Onsager's lower bound for Gd²²⁺

Gd²²⁺ (molybdenum-like gadolinium) has 42 electrons and a fixed nucleus, with H = Σᵢ(−½∇ᵢ² − 64/rᵢ) + W (continuum, nonrelativistic, atomic units), where W sums 1/rᵢⱼ over 861 pairs. Bound its lowest energy E by replacing W with a one-electron potential.

Bounds are rounded outwards (lower ones down, upper ones up). Gaps and percentages come from the printed numbers.

The Hartree–Fock determinant [Kr] 4d⁶ ⁵D gives E ≤ −10620. Its repulsion, 2950, is a spherical Hartree energy of 3164 less X = 214 for exchange and self-interaction. Dropping W leaves hydrogenic shells with 2, 8, 18 and 14 electrons, so E ≥ −64²(2/2 + 8/8 + 18/18 + 14/32) = −14080.

Smear each electron into a unit cloud ∝ exp(−|x − xᵢ|²/s²). By Newton's theorem two clouds repel by at most 1/rᵢⱼ, and the 42 clouds minus any screening charge σ have positive Coulomb energy, a square that we drop. If σ is a sum of Gaussians with charges q and radii a,

W ≥ Σᵢu(rᵢ) − D,  u(r) = Σq erf(r/√(a² + s²))/r − 1/(√(2π)s),  D = ΣΣqq′/√(π(a² + a′²)).

The electrons are now independent, so E is at least the sum of the 42 lowest levels of −½∇² − 64/r + u, less D. One Gaussian, with q = 35.5, a = 0.18 and s = 0.058, makes u = 35.5 erf(r/√0.035764)/r − 1/(0.058√(2π)) and D = 35.5²/(0.18√(2π)) ≤ 2793.16. Sturm counts bound the levels from below, per electron: 1s² −1844.50, 2s² −325.37, 2p⁶ −320.47, 3s² −92.12, 3p⁶ −86.62, 3d¹⁰ −73.80, 4s² −45.81, 4p⁶ −43.56, 4d⁶ −38.94, so E ≥ −8291.14 − 2793.16 ≥ −11085.

Mean radii run from 0.024 to 0.56, so let each electron take, at each r, the allowed s that makes u largest. Each row refits the parameters (the first four rows start from the later ones), and its gap is measured from −10620.

Gaussians in σ | total charge | allowed widths | E ≥ | gap | gap/X | seconds
1 | 35.5 | 0.058 | −11085 | 465 | 2.17 | 0.4
4 | 42.17 | 0.051 | −10981 | 361 | 1.69 | 0.4
4 | 42.1 | 0.031, 0.091 | −10878 | 258 | 1.21 | 0.4
4 | 42.06 | 0.027, 0.061, 0.15 | −10849 | 229 | 1.07 | 0.5
1 | 33.8 | all | −10988 | 368 | 1.72 | 0.2
2 | 39.6 | all | −10841 | 221 | 1.03 | 0.3
3 | 41.6 | all | −10823 | 203 | 0.949 | 0.8
4 | 42 | all | −10821 | 201 | 0.939 | 1

Of the first row's gap, more Gaussians alone remove 22%, free widths alone 21%, and both 57%.

With the single width 0.051, (q, a) = (0.97, 0.056), (4.9, 0.069), (17, 0.16), (19.3, 0.45) gives D ≤ 2962.05 and, per electron, the lower bounds 1s² −1818.22, 2s² −315.43, 2p⁶ −306.89, 3s² −90.52, 3p⁶ −85.05, 3d¹⁰ −72.79, 4s² −39.00, 4p⁶ −36.71, 4d⁶ −32.13, so E ≥ −8018.92 − 2962.05 ≥ −10981.

The last row's (q, a) = (1.7, 0.023), (5.7, 0.066), (16.3, 0.17), (18.3, 0.46) gives D ≤ 3089.88 (the unrounded sum of self-energies near 50.1, 196, 623, 290 and cross terms near 156, 182, 76.2, 575, 253, 686). At a few radii, with one term for each Gaussian and the smeared electron's self-energy last, adding the terms as rounded:

r | best s | u(r) | screened charge 64 − ru
0.01 | 0.016 | 66 + 94 + 108 + 45 − 25 = 288 | 61.1
0.02 | 0.018 | 57 + 91 + 107 + 45 − 22 = 278 | 58.4
0.05 | 0.027 | 32.4 + 77.4 + 103.9 + 44.6 − 14.8 = 243.5 | 51.8
0.1 | 0.042 | 16.9 + 53.0 + 94.7 + 44.0 − 9.5 = 199.1 | 44.1
0.2 | 0.070 | 8.5 + 28.4 + 71.4 + 41.8 − 5.7 = 144.4 | 35.1
0.5 | 0.17 | 3.40 + 11.40 + 32.49 + 31.13 − 2.35 = 76.07 | 26.0
1 | 0.38 | 1.70 + 5.70 + 16.29 + 17.97 − 1.05 = 40.61 | 23.4

Its lowest levels, beside those of the bare nucleus:

subshell | electrons | −64²/2n² | level ≥ | running sum
1s | 2 | −2048 | −1774.92 | −3549.84
2s | 2 | −512 | −306.64 | −4163.12
2p | 6 | −512 | −294.28 | −5928.80
3s | 2 | −228 | −87.47 | −6103.74
3p | 6 | −228 | −81.77 | −6594.36
3d | 10 | −228 | −70.84 | −7302.76
4s | 2 | −128 | −34.48 | −7371.72
4p | 6 | −128 | −32.10 | −7564.32
4d | 6 | −128 | −27.76 | −7730.88

So E ≥ −7730.88 − 3089.88 ≥ −10821, and the gap of 201 is 1.9% of the upper bound's size and 6.8% of the repulsion. Deleting each Gaussian in turn, without refitting, costs 48, 235, 733 and 305.

Evaluating each step in the determinant splits the gap (uncertified):

source | first row | last row
smearing | 208 | 88
square: clouds about their spherical mean | 152 | 110
square: that mean minus σ | 92 | 1
the rest: orbital relaxation, mesh and rounding | 13 | 2

The hole energy, u minus the potential of σ, stands in for exchange. Per electron:

orbital | ⟨r⟩ | s there | exchange | hole energy | ratio
1s | 0.024 | 0.019 | −22.3 | −33.8 | 1.5
2s | 0.10 | 0.042 | −8.98 | −15.7 | 1.7
2p | 0.086 | 0.038 | −8.90 | −17.4 | 2.0
3s | 0.26 | 0.088 | −4.31 | −7.79 | 1.8
3p | 0.25 | 0.085 | −4.17 | −8.18 | 2.0
3d | 0.22 | 0.076 | −3.94 | −8.61 | 2.2
4s | 0.55 | 0.19 | −1.99 | −3.81 | 1.9
4p | 0.55 | 0.19 | −1.80 | −3.83 | 2.1
4d | 0.56 | 0.19 | −1.66 | −3.76 | 2.3

Summed over the determinant's electrons, hole energies overshoot exchange by 23, 64, 78 and 28 in shells n = 1, 2, 3 and 4. The gap is 7.5 times the 4d orbital's binding energy, 26.8, far too coarse for ionization energies.